Six spin-½ bosons on Haldane's sphere at 2l = 5 with V₀ and V₁ repulsion, total spin 0

N = 6 spin-½ bosons share the 6 orbitals of one Landau level on a sphere, a finite shell with l = 5/2. That is one flux quantum above the value 2l = N − 2 of the Moore–Read ν = 1 state. With n_m the number of pairs of angular momentum 2l − m (spin triplets for even m, singlets otherwise), and Haldane's pseudopotentials V_m as coefficients,
H = n₀ + 0.1 n₁.
Bound the lowest energy E with total spin S = 0.

Bounds are rounded outwards (lower ones down, upper ones up), and the certificate's constant down. Gaps come from the printed numbers.

The 6 numbers n_m ≥ 0 sum to 15, of which S(S + 1)/2 + 3N(N − 2)/8 = 9 are triplets. Spread evenly over the pair states they give 5.074, the mean energy of all 490 states with S = S_z = 0. The best S = 0 vector in 256 occupation states (30 ms) gives E ≤ 2.221. Gaps to the upper bound are given as shares of the 2.853 gained below that mean.

Minimizing ⟨H⟩ over mean n_m, under conditions that every state obeys, bounds E from below. The rank-k density multipole has the square G_k = 6 + 2 Σ R_k(m) n_m ≥ 0, where the 6j symbol in R_k(m) = 6(−1)^m{5/2 5/2 5−m; 5/2 5/2 k} makes it a polynomial in x = (5 − m)(6 − m)/17.5 − 1: R₁ = x, R₂ = (105 x² + 6 x − 35)/64. The spin density gives G′_k = 18 + 2 (Σ_triplet − 3 Σ_singlet) R_k n_m ≥ 0.
With G₁ alone, the minimum 0.471 has n₁ = 33/7, n₂ = 9 and n₃ = 9/7, where R₁ ≈ 0.143, −0.314, −0.657 and G₁ = 0.
With G₁ and G₂ alone, the minimum 1.266 has n₀ = 2/3, n₁ = 6, n₂ = 16/3 and n₄ = 3, where R₂ ≈ 0.357, −0.500, −0.414, 0.657 and G₁ = G₂ = 0.
Each row gives the bound, and the multipole that its minimum violates most (relative to its constant term), both from unrounded n_m.
conditions | E ≥ | gap | worst multipole | time
G_k, k ≤ 1 | 0.471 | 61% | G₂ = −5.9 | <1 ms
G_k, k ≤ 2 | 1.266 | 33% | all ≥ 0 | <1 ms
all G_k, G′_k | 1.266 | 33% | all ≥ 0 | 1 ms

A rounded certificate for the full linear program subtracts
0.347 G₁ + 0.185 G₂ + 0.186 (triplets − 9)
from H, leaving the constant −1.51800 and pair energies ≥ 0.18540. So E ≥ 15·0.18540 − 1.51800 ≥ 1.263. The best trial state's excess of 0.958 over that sits, by unrounded values, in G₂ (45%), n₃ (25%), G₁ (25%) and n₅ (5%). The unrounded certificate, which isn't printed, proves the stronger 1.266.

In all, 1.266 ≤ E ≤ 2.221, with the lower bound from the unrounded certificate.

The mean n_m at each optimum, and the structure factor from all the unrounded n_m (uncertified):
m | x | spread evenly | linear program | best trial
0 | 0.71 | 4.71 | 0.67 | 1.76
1 | 0.14 | 3.60 | 6.00 | 4.66
2 | −0.31 | 3.00 | 5.33 | 4.96
3 | −0.66 | 2.00 | 0 | 1.02
4 | −0.89 | 1.29 | 3.00 | 2.29
5 | −1.00 | 0.40 | 0 | 0.32
G_k/6 for k = 1, …, 5, linear program: 0, 0, 0.48, 1.33, 1.88.
Best trial: 0.11, 0.39, 0.78, 1.33, 1.48.

The same conditions, spin by spin:
S | E ≥ | E ≤
0 | 1.266 | 2.221
1 | 1.452 | 2.256
2 | 1.823 | 2.624
3 | 2.380 | 3.279
The ground state must have S = 0, 1 or 2. A Zeeman term −B S_z forces S = 3 when B > 1.456, and can't when 0 ≤ B < 0.062.